A lower bound from overlapping impurity models for a 12-site piece of the triangular lattice in the Hubbard model

The sites, with one orbital each, lie on a triangular grid:

 1   2   3   4
   5   6   7   8
     9  10
      11  12

The 22 nearest-neighbour bonds are 1–2–3–4, 5–6–7–8, 9–10–11–12, 1–5, 2–5, 2–6, 3–6, 3–7, 4–7, 4–8, 5–9, 6–9, 6–10, 7–10, 9–11 and 10–12. The Hamiltonian is H = −t Σ hᵢⱼ + U Σ nᵢ↑nᵢ↓, where hᵢⱼ = Σσ (c†ᵢσ cⱼσ + h.c.) hops along a bond. Here t = −1 and U = 6, so energies are in units of |t|.

We bound E₀, the lowest energy of this finite lattice model with 12 electrons, by writing H as small impurity models plus free electrons.

Bounds are rounded outwards (lower ones down, upper ones up). Gaps and their percentages come from the printed numbers.

The one-electron levels are −2.208, −2, −1.719, −1.537, −1, −0.841, −0.296, 0.373, 0.512, 2.207, 2.372 and 4.137, so 12 free electrons close a shell below a gap of 0.545. The best determinant found, which breaks spin symmetry with |n↑ − n↓| up to 0.90, gives −5.151 and a Lanczos vector of spin 0 over 853,776 determinants gives E₀ ≤ −6.555. The difference, 1.404, serves as the correlation energy.

Let P be the spin-summed density matrix of free electrons at a temperature τ. For τ = 1, the best of seven tried for single sites, the chemical potential is −0.24 and the occupations, each rounded from its full value, are 1.75, 1.71, 1.63, 1.57, 1.36, 1.29, 1.03, 0.70, 0.64, 0.16, 0.14 and 0.02. In P, site i is tied to just one other orbital, its bath fᵢ ∝ Σ Pᵢⱼcⱼ over j ≠ i. Since 6n↑n↓ = 3(n − 1)² + 3(n − 1), we take from H, for each site, the two-orbital piece 3(nᵢ − 1)² − vΣσ(c†ᵢσfᵢσ + h.c.) + a(nᵢ − 1) + b(Σσ f†ᵢσfᵢσ − 1), with fᵢ normalized. What remains has no interaction, and the lowest energies of all the parts add up to a lower bound, although the fᵢ overlap. A piece's lowest energy is taken over all electron numbers. Below, fᵢ is row i of 100P, rounded and without its smallest entries, for the first of the equivalent sites; v, a and b are tuned; and the slack is the piece's mean in the symmetry-averaged trial state less its bound.

sites | fᵢ ∝ | v | a | b | energy ≥ | slack
1 | −36c₂ − 36c₅ + 7c₆ + 5c₃ + 5c₉ + 3c₇ + 3c₁₀ − 2c₈ − 2c₁₂ | 0.5 | 0.59 | 0.21 | −0.3065 | 0.136
2, 5 | −36c₁ − 33c₃ − 31c₅ − 28c₆ + 7c₉ + 7c₁₀ + 6c₇ + 4c₄ + 4c₈ + 2c₁₁ | 0.73 | 0.4 | 0.35 | −0.5934 | 0.210
3, 9 | −33c₂ − 33c₄ − 29c₆ − 28c₇ + 8c₉ + 7c₅ + 7c₈ + 6c₁₀ + 5c₁ + 2c₁₁ | 0.69 | 0.38 | 0.34 | −0.5383 | 0.217
4, 11 | −37c₈ − 33c₃ − 32c₇ + 7c₆ + 6c₁₀ + 4c₂ + 2c₅ + 2c₉ | 0.7 | 0.39 | 0.4 | −0.5549 | 0.173
6 | −29c₃ − 29c₉ − 28c₂ − 28c₅ − 28c₇ − 28c₁₀ + 7c₁ + 7c₄ + 7c₁₁ + 6c₈ + 6c₁₂ | 0.82 | 0.13 | 0.54 | −0.7300 | 0.266
7, 10 | −34c₈ − 32c₄ − 31c₁₀ − 28c₃ − 28c₆ + 7c₅ + 6c₂ + 6c₉ + 6c₁₁ + 3c₁ + 2c₁₂ | 0.83 | 0.28 | 0.54 | −0.7404 | 0.194
8, 12 | −37c₄ − 34c₇ + 7c₃ + 6c₆ + 4c₂ − 2c₁ + 2c₁₀ | 0.51 | 0.52 | 0.22 | −0.3164 | 0.132

The 12 pieces add up to at least −6.5233. H's one-body matrix less theirs has eigenvalues e = −1.417, −1.215, −1.138, −0.914, −0.772, −0.744, −0.741, −0.735, −0.734, −0.644, −0.615 and 0.560, and the remainder is Σ e(n − 1) over those orbitals. With 12 electrons Σ e(n − 1) is at least −3.292, so E₀ ≥ −3.292 − 6.5233 = −9.8153. The 12 pieces' slacks add up to 2.254, which is 69% of the 3.2603 between this and the upper bound. The pieces take so much hopping that the gap at the Fermi level shrinks from 0.545 to almost nothing in the remainder.

With P unrounded, τ sets how far the baths reach. A piece can also be a bond with its baths (orthogonalized to it and each other), any one-body terms and tuned shares of U. Each bound is found and verified in about 0.2 s for sites and 1.3 s for bonds, and gaps are shares of the correlation energy.

τ | neighbours' share of Σ Pᵢⱼ², i ≠ j | E₀ ≥ from 12 sites | gap | E₀ ≥ from 22 bonds | gap
0.1 | 76% | −12.225 | 404% | −9.068 | 179%
0.2 | 80% | −11.703 | 367% | −9.052 | 178%
0.3 | 83% | −11.297 | 338% | −8.994 | 174%
0.5 | 88% | −10.713 | 296% | −8.805 | 160%
0.7 | 92% | −10.195 | 259% | −8.646 | 149%
1 | 96% | −9.730 | 226% | −8.525 | 140%
2 | 99% | −9.778 | 230% | −8.401 | 131%

Without baths, the bounds and gaps are −18.451 (847%) for sites, −15.958 (670%) for bonds and −11.345 (341%) for triples. At best, −8.401 ≤ E₀ ≤ −6.555. At other U, the best of those temperatures give:

U | best determinant | E₀ ≤ | τ | E₀ ≥ from sites | gap | τ | E₀ ≥ from bonds | gap
0.5 | −17.0933 | −17.1358 | 0.1 | −17.2461 | 260% | 0.1 | −17.1874 | 121%
1 | −15.580 | −15.749 | 0.1 | −16.134 | 228% | 0.1 | −15.922 | 102%
2 | −12.560 | −13.233 | 1 | −14.414 | 175% | 0.1 | −13.831 | 89%
4 | −7.498 | −9.213 | 1 | −11.578 | 138% | 1 | −10.646 | 84%
8 | −3.919 | −5.011 | 2 | −8.365 | 307% | 2 | −6.870 | 170%